Bazley's matrices for the lowest Dᵉ state of two particles of masses 5/4 and 1 around a charge 6

In the continuum, with a fixed nucleus, in units of 1/6 bohr and 36 hartree,
H = 0.4p₁² + p₂²/2 − 1/r₁ − 1/r₂ + 1/(6r₁₂).
Bound E, the bottom of the spectrum with L = 2 and even parity.

Final and intermediate bounds are rounded outwards (lower ones down, upper ones up), with their coefficients rounded in the safe direction. Gaps come from the printed bounds.

1. No repulsion. The lowest Dᵉ levels Eₖ are −49/72 (1s3d), −21/32 (1s4d), −129/200 (1s5d) and −23/36 (1s6d), with the continuum at −5/8, so E ≥ −0.68056. The radial functions, before normalizing, are
1s of particle 1: e^(−5r/4); 3d of particle 2: r²e^(−r/3); 4d of particle 2: (12r² − r³)e^(−r/4); 5d of particle 2: (525r² − 70r³ + 2r⁴)e^(−r/5).

2. The matrix B of r₁₂. With x < y the two radii, r₁₂'s Legendre series contains (x²/(3y) + y)P₀. Call the radial integrals Dₖ. For example, particle 1's 1s cloud, spherically averaged, lies at a mean distance r + 0.64/r − (0.64/r + 0.4)e^(−5r/2) from a point at radius r.
B₁₁ = D₀ ≈ 10.5711
B₁₂ = D₀ ≈ −3.36582
B₂₂ = D₀ ≈ 21.0400
B₁₃ = D₀ ≈ −1.31741
B₂₃ = D₀ ≈ −6.16337
B₃₃ = D₀ ≈ 34.5256

3. Projecting the repulsion. On any span of these states, 1/(6r₁₂) ≥ B⁻¹/6 by Cauchy–Schwarz, while states outside it keep at least the next bare level. With 1s3d alone, B₁₁ ≤ 10.572 gives E ≥ min(−49/72 + 1/(6·10.572), −21/32) ≥ −0.66480.
For more states, let M = 6B + diag(1/(Eₖ − e)). By Sylvester's law of inertia, the projected operator has as many levels below e as there are Eₖ < e, less the number of M's negative pivots. Each M below comes from the rounded B, and its pivots have the same signs with the exact B.
With 1s4d added, at e = −0.66438, above one bare level, M ≈ [1.6049, −20.19492; −20.19492, 249.2412] has pivots 1.60, −4.88. So E ≥ −0.66438.
With 1s5d added, at e = −0.66426, above one bare level, M ≈ [2.0602, −20.19492, −7.90446; −20.19492, 251.0839, −36.98022; −7.90446, −36.98022, 259.0747] has pivots 2.06, 53.1, −17.9. So E ≥ −0.66426.
Likewise, at e = −0.64728, above two bare levels, M ≈ [33.3745, −20.19492, −7.90446; −20.19492, 14.7573, −36.98022; −7.90446, −36.98022, 645.7501] has pivots 33.4, 2.54, −43.5, so the second Dᵉ level is at least −0.64728.

4. A trial state. Couple the orbitals e^(−9r) (s) and r²e^(−2r) (d), which have ⟨p²⟩ = 81 and 4, and ⟨1/r⟩ = 9 and 2/3.
The first has the potential 1/r − (1/r + 9)e^(−18r), which over the second's radial density (1024r⁶/45)e^(−4r) gives F⁰ ≈ 2/3 − 0.0000241 − 0.0000591 ≈ 0.666583.
Multiplying the exponents by t gives ⟨H⟩ ≤ 34.4t² − 9.555569t, whose minimum at t ≈ 0.1389 proves E ≤ −0.66358.

Result: −0.66426 ≤ E ≤ −0.66358. Relative to the trial energy's rise above step 1, 0.01698, the gaps are 7.2% (one state), 4.7% (two states) and 4.0% (three states). Removing the outer particle within this sector takes between 1.388 and 1.414 hartrees.

Second case. With a fixed nucleus, in units of 1/10 bohr and 100 hartree,
H = 0.4p₁² + p₂²/2 − 1/r₁ − 1/r₂ + 1/(10r₁₂).

1. No repulsion. The lowest Dᵉ levels Eₖ are −49/72 (1s3d), −21/32 (1s4d), −129/200 (1s5d) and −23/36 (1s6d), with the continuum at −5/8, so E ≥ −0.680556. The radial functions, before normalizing, are
1s of particle 1: e^(−5r/4); 3d of particle 2: r²e^(−r/3); 4d of particle 2: (12r² − r³)e^(−r/4); 5d of particle 2: (525r² − 70r³ + 2r⁴)e^(−r/5).

2. The matrix B of r₁₂. As in the last case.

3. Projecting the repulsion. On any span of these states, 1/(10r₁₂) ≥ B⁻¹/10 by Cauchy–Schwarz, while states outside it keep at least the next bare level. With 1s3d alone, B₁₁ ≤ 10.572 gives E ≥ min(−49/72 + 1/(10·10.572), −21/32) ≥ −0.671097.
For more states, let M = 10B + diag(1/(Eₖ − e)).
With 1s4d added, at e = −0.670719, above one bare level, M ≈ [4.0494, −33.65820; −33.65820, 279.5133] has pivots 4.05, −0.25. So E ≥ −0.670719.
With 1s5d added, at e = −0.670608, above one bare level, M ≈ [5.1838, −33.65820, −13.17410; −33.65820, 280.0476, −61.63370; −13.17410, −61.63370, 384.3063] has pivots 5.18, 61.5, −1.33. So E ≥ −0.670608.
Likewise, at e = −0.650866, above two bare levels, M ≈ [72.0291, −33.65820, −13.17410; −33.65820, 24.6645, −61.63370; −13.17410, −61.63370, 515.7299] has pivots 72.0, 8.94, −0.91, so the second Dᵉ level is at least −0.650866.

4. A trial state. Couple the orbitals e^(−21r) (s) and r²e^(−5r) (d), which have ⟨p²⟩ = 441 and 25, and ⟨1/r⟩ = 21 and 5/3.
The first has the potential 1/r − (1/r + 21)e^(−42r), which over the second's radial density (125000r⁶/9)e^(−10r) gives F⁰ ≈ 5/3 − 0.000084 − 0.00020 ≈ 1.66638.
Multiplying the exponents by t gives ⟨H⟩ ≤ 188.9t² − 22.50002t, whose minimum at t ≈ 0.05956 proves E ≤ −0.669998.

Result: −0.670608 ≤ E ≤ −0.669998. Relative to the trial energy's rise above step 1, 0.010558, the gaps are 10.4% (one state), 6.8% (two states) and 5.8% (three states). Removing the outer particle within this sector takes between 4.499 and 4.561 hartrees.

Third case. With a fixed nucleus, in units of 1/20 bohr and 400 hartree,
H = 0.4p₁² + p₂²/2 − 1/r₁ − 1/r₂ + 1/(20r₁₂).

1. No repulsion. As in the last case.

2. The matrix B of r₁₂. As in the last case.

3. Projecting the repulsion. On any span of these states, 1/(20r₁₂) ≥ B⁻¹/20 by Cauchy–Schwarz, while states outside it keep at least the next bare level. With 1s3d alone, B₁₁ ≤ 10.572 gives E ≥ min(−49/72 + 1/(20·10.572), −21/32) ≥ −0.675827.
For more states, let M = 20B + diag(1/(Eₖ − e)).
With 1s4d added, at e = −0.675602, above one bare level, M ≈ [9.5468, −67.31640; −67.31640, 472.4742] has pivots 9.55, −2.19. So E ≥ −0.675602.
With 1s5d added, at e = −0.675532, above one bare level, M ≈ [12.3598, −67.31640, −26.34820; −67.31640, 472.6618, −123.26740; −26.34820, −123.26740, 723.2645] has pivots 12.4, 106, −4.10. So E ≥ −0.675532.
Likewise, at e = −0.653567, above two bare levels, M ≈ [174.3693, −67.31640, −26.34820; −67.31640, 48.0829, −123.26740; −26.34820, −123.26740, 807.2390] has pivots 174, 22.1, −2.63, so the second Dᵉ level is at least −0.653567.

4. A trial state. Couple the orbitals e^(−4r) (s) and r²e^(−r) (d), which have ⟨p²⟩ = 16 and 1, and ⟨1/r⟩ = 4 and 1/3.
The first has the potential 1/r − (1/r + 4)e^(−8r), which over the second's radial density (8r⁶/45)e^(−2r) gives F⁰ ≈ 1/3 − 0.000021 − 0.000051 ≈ 0.333261.
Multiplying the exponents by t gives ⟨H⟩ ≤ 6.9t² − 4.316670t, whose minimum at t ≈ 0.3128 proves E ≤ −0.675131.

Result: −0.675532 ≤ E ≤ −0.675131. Relative to the trial energy's rise above step 1, 0.005425, the gaps are 12.8% (one state), 8.7% (two states) and 7.4% (three states). Removing the outer particle within this sector takes between 20.05 and 20.22 hartrees.